Ten spins with all-to-all anisotropic exchange: bounds from sums of squares

Ten spins ½ in a fully symmetric state have ferromagnetic couplings along x and antiferromagnetic ones along y, in a field (0, 0, 5). On the 11 states of S = 5, with [S_x, S_y] = iS_z,
H = −3 S_x² + 2 S_y² − 5 S_z.
Bound the lowest eigenvalue E.

Bounds are rounded outwards (lower ones down, upper ones up). Gaps and percentages come from the printed numbers, unless stated otherwise.

A coherent state along the unit vector n has ⟨S_x²⟩ = 22.5 n_x² + 2.5, so ⟨H⟩ = −67.5 n_x² + 45 n_y² − 25 n_z − 2.5. At n = (√0.9639, 0, 0.19), E ≤ −72.313. At the unrounded minimum the curvatures of ⟨H⟩/S are 26.074 and 45.000, so harmonic fluctuations would lower its −72.3148 by (√45.000 − √26.074)²/4, to −72.9563 (uncertified). With m the projection on the unrounded best n, the states m = 4 and 3 lie 35.5 and 63.4 above m = 5, and |⟨5|H|3⟩| ≈ 7.05. Mixing m ≥ 3 gives E ≤ −73.0919, m ≥ 1 gives E ≤ −73.1241 and m ≥ −3 gives E ≤ −73.1269.

Berezin–Lieb. H is an integral over coherent-state projectors, which resolve the identity, of a function found by S_x → 6 n_x and S_x² → 6·6.5 n_x² − 3. So E is at least that function's minimum on the sphere. The function is −117 n_x² + 78 n_y² − 30 n_z + 3. Adding 117 (n² − 1) and completing squares, E ≥ 3 − 117 − 15²/117 ≥ −115.924.

Real squares. Adding 3 times the Casimir S_x² + S_y² + S_z² = 30 gives H + 90 = 5 S_y² + 3 S_z² − 5 S_z. Completing each square, E ≥ −90 − 2.5²/3 ≥ −92.084. Equality would need the sharp values S_y = 0 and S_z ≈ 0.833, against ΔS_x ΔS_y ≥ |⟨S_z⟩|/2 ≈ 0.4165.

Complex squares are positive too, and bring in the commutators:
A = 0.002 S_x + 0.1 iS_y, A†A = 0.000004 S_x² + 0.01 S_y² − 0.0002 S_z,
B = 3.002 S_z − 2.45, B†B = 9.012004 S_z² − 14.7098 S_z + 6.0025.
With 3.002 times the Casimir,
H + 90.06 = 0.002 S_x² + 5.002 S_y² + 3.002 S_z² − 5 S_z = A†A/0.002 + B†B/3.002 + r S_y² − 2.45²/3.002,
where r = 5.002 − 0.1²/0.002 ≈ 0.0020 > 0. So E ≥ −90.06 − 2.45²/3.002 ≥ −92.060.

Diagonalization gives E ≤ −73.155162, which is about 0.840 below the best coherent state's −72.3148. Gaps are shares of that 0.840. The ground state's unrounded moments give ⟨A†A/0.002⟩ ≈ 8.9, ⟨B†B/3.002⟩ ≈ 10 and ⟨r S_y²⟩ ≈ 0.0036. The harmonic estimate is too high by 24%. The best sums of squares of polynomials of degree d in the spin give these bounds, beside the (uncertified) moments of their dual solutions. Each row has its own certificate, which isn't printed, so d = 1 can beat the rounded squares above.
d | operators | E ≥ | gap | ⟨S_x²⟩ | ⟨S_y²⟩ | ⟨S_z²⟩ | ⟨S_z⟩ | time
1 | 4 | −92.054142 | 2250% | 29.32 | 0.01 | 0.67 | 0.82 | 20 ms
2 | 9 | −73.395874 | 29% | 23.87 | 1.62 | 4.51 | 1.01 | 50 ms
3 | 16 | −73.168235 | 1.6% | 23.93 | 1.77 | 4.30 | 0.98 | 0.1 s
4 | 25 | −73.155163 | 0.00012% | 23.94 | 1.78 | 4.28 | 0.98 | 0.4 s
exact | – | −73.155163 | – | 23.94 | 1.78 | 4.28 | 0.98 | –

For other spins, with the linear terms multiplied by S/5, the energy, that scale and each method's gap are below. The row S = 5 uses the figures above, and the others unrounded ones.
S | E ≤ | scale | Berezin–Lieb | real squares | d = 1 | d = 2
5/2 | −17.756 | 0.855 | 2684% | 1054% | 1051% | 10%
5 | −73.155 | 0.840 | 5092% | 2253% | 2250% | 29%
10 | −300.265 | 1.49 | 5471% | 2549% | 2547% | 14%
20 | −1217.070 | 2.88 | 5533% | 2646% | 2645% | 6.8%